A dilute two-dimensional Bose gas with a hard core and four repulsive steps

Spinless bosons fill the plane, with ħ = mass = 1 and a pair potential v(r) that is infinite for r < 0.2, 36 up to r = 0.4, 16 up to r = 0.6, 9 up to r = 0.9, 4 up to r = 1 and 0 beyond. We bound the ground-state energy per particle, e, in the thermodynamic limit, at the densities n = 0.002, n = 10⁻¹⁰, n = 10⁻¹⁹ and n = 5×10⁻³⁰.

Bounds on e are rounded outwards (lower ones down, upper ones up), and the gaps between them come from the printed numbers. Each k² is rounded down.

Solve ∇²f = vf outwards, with I₀(κr) and K₀(κr), κ = √v: κ = 6 gives f′/f = 5.830 at r = 0.4, κ = 4 gives f′/f = 3.561 at r = 0.6, κ = 3 gives f′/f = 2.585 at r = 0.9 and κ = 2 gives f′/f = 2.178 at r = 1. Matching ln(r/a) gives the scattering length a = exp(−1/2.178) = 0.6318. Energies marked * are in units of the dilute limit, 2πn/|ln na²|.

Dyson's lemma. If −∇²f + vf = k²f has f > 0 and f′ ≥ 0 up to R, then integrating along rays in the other particles' Voronoi cells gives H ≥ k²X/2, where X counts the particles with a neighbour within R. The others form a packing, so their share is at most 2/(√3 nR²) (Thue), and e ≥ k²(1 − share)/2.

From above, take such an f with f′(b) just above 0, scaled to 1 from b on. Its product over pairs has e = (n/2)∫g(v − ½∇²ln f) (Jackson–Feenberg). The bracket is nonnegative, and as f ≤ 1 the pair distribution obeys g ≤ f²/(1 − h)², with h = n∫(1 − f²). So e ≤ e₂/(1 − h)², where e₂ = (n/2)∫(f′² + vf²).

Quantity | n = 0.002 | n = 10⁻¹⁰ | n = 10⁻¹⁹ | n = 5×10⁻³⁰
na² | 0.000798 | 3.99×10⁻¹¹ | 3.99×10⁻²⁰ | 2.00×10⁻³⁰
R | 33 | 150000 | 4.7×10⁹ | 6.7×10¹⁴
k² | 0.000564 | 7.63×10⁻¹² | 4.11×10⁻²¹ | 1.31×10⁻³¹
packed share | 0.530 | 0.5132 | 0.5227 | 0.514
e* ≥ | 0.0752 | 0.0707 | 0.0697 | 0.0692
b | 10 | 40000 | 1.5×10⁹ | 2×10¹⁴
h | 0.11820 | 0.02322 | 0.01657 | 0.00949
e₂* | 1.38885 | 1.10649 | 1.04631 | 1.0317
e* ≤ | 1.7862 | 1.1598 | 1.0819 | 1.0516

Cells (Lieb–Yngvason). In Neumann cells of side ℓ, keep a share η of the kinetic energy, with gap Δ = ηπ²/(2ℓ²), and turn the rest into UX, with U = (1 − η)k²/2. In the constant state |0⟩ of p particles, let q be the chance that a pair is within R, and q₀ ≤ 1 its value without walls. Then ⟨X⟩ ≥ x = p(q/q₀)(1 − (1 − q₀)^(p−1)), and counting pairs gives ⟨X²⟩/⟨X⟩ ≤ w = min(p, p(p − 1)q[2 + (p − 2)(4q₀ + (p − 3)q)]/x). Since X ≥ X|0⟩⟨0|X/⟨X⟩, the cell's energy Eₚ is at least the smaller root of E² − (Δ + Uw)E + ΔUx, and E₁ = 0. If Eₚ ≥ μp − c up to a p at which Eₚ ≥ μp, superadditivity extends that to all p, and e ≥ μ − c/(nℓ²). The tables show a few p, and their x, w and Eₚ* use unrounded inputs.

n = 0.002: ℓ = 31, R = 11, k² = 0.00759 and η = 0.65 give Δ* = 1.89, U* = 0.754 and q = 0.2843. Take μ* = 0.1930.
p | 2 | 3 | 4
x | 0.5687 | 1.369 | 2.240
w | 2.000 | 3.000 | 4.000
Eₚ* | 0.2584 | 0.5407 | 0.7736
Eₚ* − μ*p | −0.1276 | −0.0383 | 0.0016
The worst of all p ≤ 4 is p = 1, so e* ≥ 0.1930 − 0.193/1.922, which certifies 0.0925.

n = 10⁻¹⁰: ℓ = 150000, R = 47000, k² = 8.63×10⁻¹¹ and η = 0.48 give Δ* = 4.01, U* = 0.855 and q = 0.2312. Take μ* = 0.2931.
p | 2 | 4 | 6
x | 0.4624 | 2.007 | 3.786
w | 2.000 | 4.000 | 6.000
Eₚ* | 0.2922 | 1.085 | 1.759
Eₚ* − μ*p | −0.294 | −0.0874 | 0.0004
The worst of all p ≤ 6 is p = 2, so e* ≥ 0.2931 − 0.294/2.25, which certifies 0.162.

n = 10⁻¹⁹: ℓ = 4.5×10⁹, R = 1.5×10⁹, k² = 4.26×10⁻²⁰ and η = 0.33 give Δ* = 5.72, U* = 1.01 and q = 0.2565. Take μ* = 0.3995.
p | 2 | 4 | 6
x | 0.5129 | 2.128 | 3.893
w | 2.000 | 4.000 | 6.000
Eₚ* | 0.4053 | 1.490 | 2.402
Eₚ* − μ*p | −0.3937 | −0.108 | 0.005
The worst of all p ≤ 6 is p = 1, so e* ≥ 0.3995 − 0.3995/2.025, which certifies 0.202.

n = 5×10⁻³⁰: ℓ = 6.3×10¹⁴, R = 2.1×10¹⁴, k² = 1.38×10⁻³⁰ and η = 0.26 give Δ* = 7.04, U* = 1.11 and q = 0.2565. Take μ* = 0.4550.
p | 2 | 4 | 6
x | 0.5129 | 2.128 | 3.893
w | 2.000 | 4.000 | 6.000
Eₚ* | 0.4557 | 1.702 | 2.789
Eₚ* − μ*p | −0.4543 | −0.118 | 0.059
The worst of all p ≤ 6 is p = 1, so e* ≥ 0.4550 − 0.455/1.9845, which certifies 0.225.

Result | n = 0.002 | n = 10⁻¹⁰ | n = 10⁻¹⁹ | n = 5×10⁻³⁰
e* ≥, cells reoptimized for Temple's Ux(Δ − Uw)/(Δ − Ux) | 0.0770 | 0.128 | 0.176 | 0.205
best gap/upper bound | 95% | 86% | 81% | 79%